The π population of B8 in OHCHCHCHCHCHCHBH₂ from density matrices under an energy cap

C₆H₉BO is the planar all-trans zigzag OH–CH–CH–CH–CH–CH–CH–BH₂, numbered 1 to 8 in that order. Its chain bonds lie in the yz plane at ±30° to +y, with the even atoms towards +z, and all its angles are 120°, with the zigzag continued by the H on O1. It has O1–C2 = 1.34, C2–C3 = 1.36, C3–C4 = 1.44, C4–C5 = 1.37, C5–C6 = 1.44, C6–C7 = 1.37, C7–B8 = 1.53, O–H = 0.97, C–H = 1.09 and B–H = 1.19 Å. Ĥ is the Coulomb Hamiltonian of 8 π electrons (50 more are frozen) in 8 orbitals: π₁² π₂² π₃² π₄² of Hartree–Fock (RHF) in cc-pVDZ, and the 4 virtual π combinations closest to the STO-3G space. Its rounded integrals define a finite-basis problem, not the continuum one. Energies are in mEh, with totals counted from E(RHF) = −331.946 Eh. The Fock levels are π₁ −594 (75% on O1), π₂ −462, π₃ −381, π₄ −275 (23% on C5), π₅ 134 (25% on B8), π₆ 251 (32% on B8), π₇ 357 and π₈ 424 (24% on C6). Percentages are uncertified weights of orbitals on atoms and, below, of vectors in excitations i → a of the RHF determinant (only the largest are listed).

ψ is the lowest of 1764 ¹A′ states (in Cs), and A is the π population of B8, the number of electrons in its atomic orbital. Operators are projected on these states. Atomic orbitals are the valence STO-3G functions, projected on the active orbitals and Löwdin-orthogonalized. Enclose ⟨A⟩ in ψ by semidefinite programs over the 1108 elements of the one- and two-electron density matrices, given the electron number N, the spin S and an upper bound U on the energy. Bounds are rounded outwards. Widths are taken from the printed bounds; other table entries, intermediate steps and diagnostics use unrounded values.

The one-electron matrix of A has the rounded eigenvalues 0 (×7), 1. Filling the unrounded ones from either end with 4 pairs gives A₋ = 0 ≤ A ≤ A₊ = 2. Shell by shell, RHF gives 2×0.00678 (π₂) + 2×0.03440 (π₃) + 2×0.05006 (π₄) ≈ 0.1825. Every state has ⟨O†O⟩ ≥ 0 for O ~ aa (D), a†a† (Q) and a†a (G), and ⟨O†O + OO†⟩ ≥ 0 for aaa (T1). For O ~ a†a that keep its spin and spatial symmetry, the eigenstate ψ also obeys 28 Brillouin equations ⟨[Ĥ, O]⟩ = 0 (B) and, being the lowest, stability, ⟨[O†, [Ĥ, O]]⟩ ≥ 0 (St). So ⟨A⟩ lies between the extremes of A over all density matrices that pass these tests and have ⟨Ĥ⟩ ≤ U; no gap is needed. With U = −71.29, from full CI, verified dual solutions give these intervals, whose widths are in units of 0.0187, the distance from RHF's 0.1825 to the uncertified true 0.1638:
conditions | largest block | seconds | energy ≥ | ⟨A⟩ | width
D and occupations ≤ 2 | 36 | 1.2 | −2905 | [A₋, A₊] | 110
DQ | 36 | 2.1 | −769 | [A₋, 1.51] | 81
DQG | 64 | 7.2 | −77.0 | [0.08, 0.29] | 11
DQG + B | 64 | 7.3 | −77.0 | [0.144, 0.220] | 4.1
DQG + T1 | 168 | 25 | −72.6 | [0.124, 0.216] | 4.9
DQG + T1 + B | 168 | 26 | −72.6 | [0.153, 0.185] | 1.7

B removes 64% of the DQG width. It cannot raise the energy bound, since the relaxed set is closed under orbital rotations. T1 takes the distance from that bound to U from 5.71 to 1.31, for which a square-root law predicts a width of 0.21×√(1.31/5.71) ≈ 0.10; it is 0.092. Keeping occupations between 0 and 2, DQG + B gives [0.13, 0.34] without D, [0.13, 0.26] without Q and [0.05, 1.44] without G.

On states of this N and S, with the squares O†O sorted by O's spin, the DQG certificates read, with rounded multipliers, A − 0.08 ⪰ 0.00650(U − Ĥ) + squares, whose mean in ψ includes 33% from singlet G, 25% from triplet G and 19% from singlet D; and 0.29 − A ⪰ 0.0107(U − Ĥ) + squares, whose mean in ψ includes 37% from singlet G, 22% from singlet D and 20% from triplet G. DQG's extreme one-electron density matrices (uncertified) differ most in:
element | of A | at the minimum | in ψ | at the maximum
π₄–π₅ | 0.112 | −0.128 | −0.062 | 0.056
π₄–π₆ | 0.127 | −0.057 | 0.003 | 0.095
π₃–π₆ | 0.105 | −0.073 | −0.025 | 0.044
π₄–π₇ | 0.106 | −0.058 | 0.005 | 0.049
The minimum has |⟨[Ĥ, O]⟩| = 51 for the rotation of π₄ into π₆, and a violated doublet T1 condition, led by a(π₂) a(π₆) a(π₅). The maximum has |⟨[Ĥ, O]⟩| = 55 for the rotation of π₄ into π₆, and a violated doublet T1 condition, led by a(π₂) a(π₆) a(π₅).

Looser caps give these intervals, beside the extremes over genuine states under the same cap:
cap U | all ¹A′ states (uncertified) | DQG | DQG + B | DQG + B + St
none | – | [A₋, A₊] | [A₋, A₊] | [0.05, 1.48]
0 (RHF) | [0.00, 0.62] | [A₋, 0.67] | [0.11, 0.46] | [0.12, 0.46]
−66.8 (CISD) | [0.09, 0.26] | [0.06, 0.33] | [0.13, 0.24] | [0.142, 0.240]
−71.29 (full CI) | [0.1598, 0.1678] | [0.08, 0.29] | [0.144, 0.220] | [0.146, 0.220]

Under the RHF and CISD caps, DQG + B gives a narrower interval than perfect knowledge of which density matrices belong to states would. With no cap, B and St leave 72% of DQG's interval, and B alone 100%.